Testing the harmonic approximation for a quadratic-plus-sextic potential in three dimensions

(a) A particle in three dimensions has H = −∇² + V with V = r⁶ + r² (ħ²/2m = 1). E₀ is its lowest energy with angular momentum ℓ = 1. Let C be the estimate of E₀ from the harmonic approximation at the minimum of V. Prove or refute the claim E₀ ≥ C.
(b) As in (a), with ℓ = 2.
(c) As in (a), with ℓ = 3.

Bounds are rounded outwards (lower ones down, upper ones up). Gaps and percentages come from the rounded numbers as printed.

(a) Writing ψ = rYf(r), with Y a spherical harmonic, makes f a radial function in 5 dimensions, with ∇²f = f″ + 4f′/r and weight r⁴.

V is least at r = 0, where V ≈ r², a 5-dimensional oscillator. So C = 5.

For real W(r), integrating ‖f′ + Wf‖² by parts gives H = A†A + U, with A = d/dr + W and U = V + div W − W², where div W = W′ + 4W/r (it is enough to treat f that vanish near r = 0). As A†A ≥ 0, E₀ ≥ inf U, and a number lies under U if the difference can be written with no negative term. With W = ar, U = r⁶ + (1 − a²)r² + 5a, and inf U is largest near a = 2.21. For W = 2r,
  div W = 10 and W² = 4r²
  U = r⁶ − 3r² + 10
  U − 8 = r⁶ − 3r² + 2 = (r² − 1)²(r² + 2) ≥ 0
so E₀ ≥ 8. That exceeds C, so the claim is true here.

Upper bound. The mean energy of any trial state is at least E₀. The state f = e^(−ar²/2) has ⟨rⁿ⁺²⟩/⟨rⁿ⟩ = (n + 5)/(2a), and kinetic energy 5a/2. So ⟨H⟩ = 5a/2 + 315/(8a³) + 5/(2a), which has a minimum near a = 2.72, and a = 5/2 gives E₀ ≤ 25/4 + 63/25 + 1 = 977/100 = 9.77.

A more flexible state does better. Take f = (1 + 3r²/2)φ with φ = e^(−15r²/8), so that f′/φ = −45r³/8 − 3r/4. Averaging over the normalized φ², ⟨rⁿ⁺²⟩/⟨rⁿ⟩ = 2(n + 5)/15, so ⟨r²⟩ = 2/3, ⟨r⁴⟩ = 28/45, ⟨r⁶⟩ = 56/75, ⟨r⁸⟩ = 1232/1125 and ⟨r¹⁰⟩ = 32032/16875. Then
  norm = ⟨9r⁴/4 + 3r² + 1⟩ = 7/5 + 2 + 1 = 22/5
  kinetic = ⟨2025r⁶/64 + 135r⁴/16 + 9r²/16⟩ = 189/8 + 21/4 + 3/8 = 117/4
  potential = ⟨9r¹⁰/4 + 3r⁸ + 13r⁶/4 + 3r⁴ + r²⟩ = 8008/1875 + 1232/375 + 182/75 + 28/15 + 2/3 = 23468/1875
and E₀ ≤ (117/4 + 23468/1875)/(22/5) = 28477/3000 < 9.493.

So 8.000 ≤ E₀ ≤ 9.493, a gap of 16% of the height above the bottom of the well. Numerically (uncertified) E₀ ≈ 9.4555. On the same scale the lower bound misses it by 15%, and the upper bounds 9.770 and 9.493 by 3.3% and 0.40%. C = 5 lies below the numerical E₀ by 47% of that scale.

(b) Writing ψ = r²Yf(r), with Y a spherical harmonic, makes f a radial function in 7 dimensions, with ∇²f = f″ + 6f′/r and weight r⁶.

V is least at r = 0, where V ≈ r², a 7-dimensional oscillator. So C = 7.

For real W(r), integrating ‖f′ + Wf‖² by parts gives H = A†A + U, with A = d/dr + W and U = V + div W − W², where div W = W′ + 6W/r (it is enough to treat f that vanish near r = 0). With W = ar, U = r⁶ + (1 − a²)r² + 7a, and inf U is largest near a = 2.56. For W = 3r,
  div W = 21 and W² = 9r²
  U = r⁶ − 8r² + 21
  U − 12 = r⁶ − 8r² + 9 = r²(r² − 2)² + 4(r² − 3/2)² ≥ 0
so E₀ ≥ 12. That exceeds C, so the claim is true here.

Upper bound. The state f = e^(−ar²/2) has ⟨rⁿ⁺²⟩/⟨rⁿ⟩ = (n + 7)/(2a), and kinetic energy 7a/2. So ⟨H⟩ = 7a/2 + 693/(8a³) + 7/(2a), which has a minimum near a = 3.02, and a = 3 gives E₀ ≤ 21/2 + 77/24 + 7/6 = 119/8 < 14.88.

A more flexible state does better. Take f = (1 + 4r²/3)φ with φ = e^(−2r²), so that f′/φ = −16r³/3 − 4r/3. Averaging over the normalized φ², ⟨rⁿ⁺²⟩/⟨rⁿ⟩ = (n + 7)/8, so ⟨r²⟩ = 7/8, ⟨r⁴⟩ = 63/64, ⟨r⁶⟩ = 693/512, ⟨r⁸⟩ = 9009/4096 and ⟨r¹⁰⟩ = 135135/32768. Then
  norm = ⟨16r⁴/9 + 8r²/3 + 1⟩ = 7/4 + 7/3 + 1 = 61/12
  kinetic = ⟨256r⁶/9 + 128r⁴/9 + 16r²/9⟩ = 77/2 + 14 + 14/9 = 973/18
  potential = ⟨16r¹⁰/9 + 8r⁸/3 + 25r⁶/9 + 8r⁴/3 + r²⟩ = 15015/2048 + 3003/512 + 1925/512 + 21/8 + 7/8 = 41895/2048
and E₀ ≤ (973/18 + 41895/2048)/(61/12) < 14.66.

So 12.00 ≤ E₀ ≤ 14.66, a gap of 18% of the height above the bottom of the well. Numerically (uncertified) E₀ ≈ 14.584. On the same scale the lower bound misses it by 18%, and the upper bounds 14.88 and 14.66 by 2.0% and 0.52%. C = 7 lies below the numerical E₀ by 52% of that scale.

(c) Writing ψ = r³Yf(r), with Y a spherical harmonic, makes f a radial function in 9 dimensions, with ∇²f = f″ + 8f′/r and weight r⁸.

V is least at r = 0, where V ≈ r², a 9-dimensional oscillator. So C = 9.

For real W(r), integrating ‖f′ + Wf‖² by parts gives H = A†A + U, with A = d/dr + W and U = V + div W − W², where div W = W′ + 8W/r (it is enough to treat f that vanish near r = 0). With W = ar, U = r⁶ + (1 − a²)r² + 9a, and inf U is largest near a = 2.88. For W = 3r,
  div W = 27 and W² = 9r²
  U = r⁶ − 8r² + 27
  U − 18 = r⁶ − 8r² + 9 = r²(r² − 2)² + 4(r² − 3/2)² ≥ 0
so E₀ ≥ 18. That exceeds C, so the claim is true here.

Upper bound. The state f = e^(−ar²/2) has ⟨rⁿ⁺²⟩/⟨rⁿ⟩ = (n + 9)/(2a), and kinetic energy 9a/2. So ⟨H⟩ = 9a/2 + 1287/(8a³) + 9/(2a), which has a minimum near a = 3.30, and a = 7/2 gives E₀ ≤ 63/4 + 1287/343 + 9/7 = 28521/1372 < 20.79.

So 18.00 ≤ E₀ ≤ 20.79, a gap of 14% of the height above the bottom of the well. Numerically (uncertified) E₀ ≈ 20.339. On the same scale the lower bound misses it by 12%, and the upper by 2.2%. C = 9 lies below the numerical E₀ by 56% of that scale.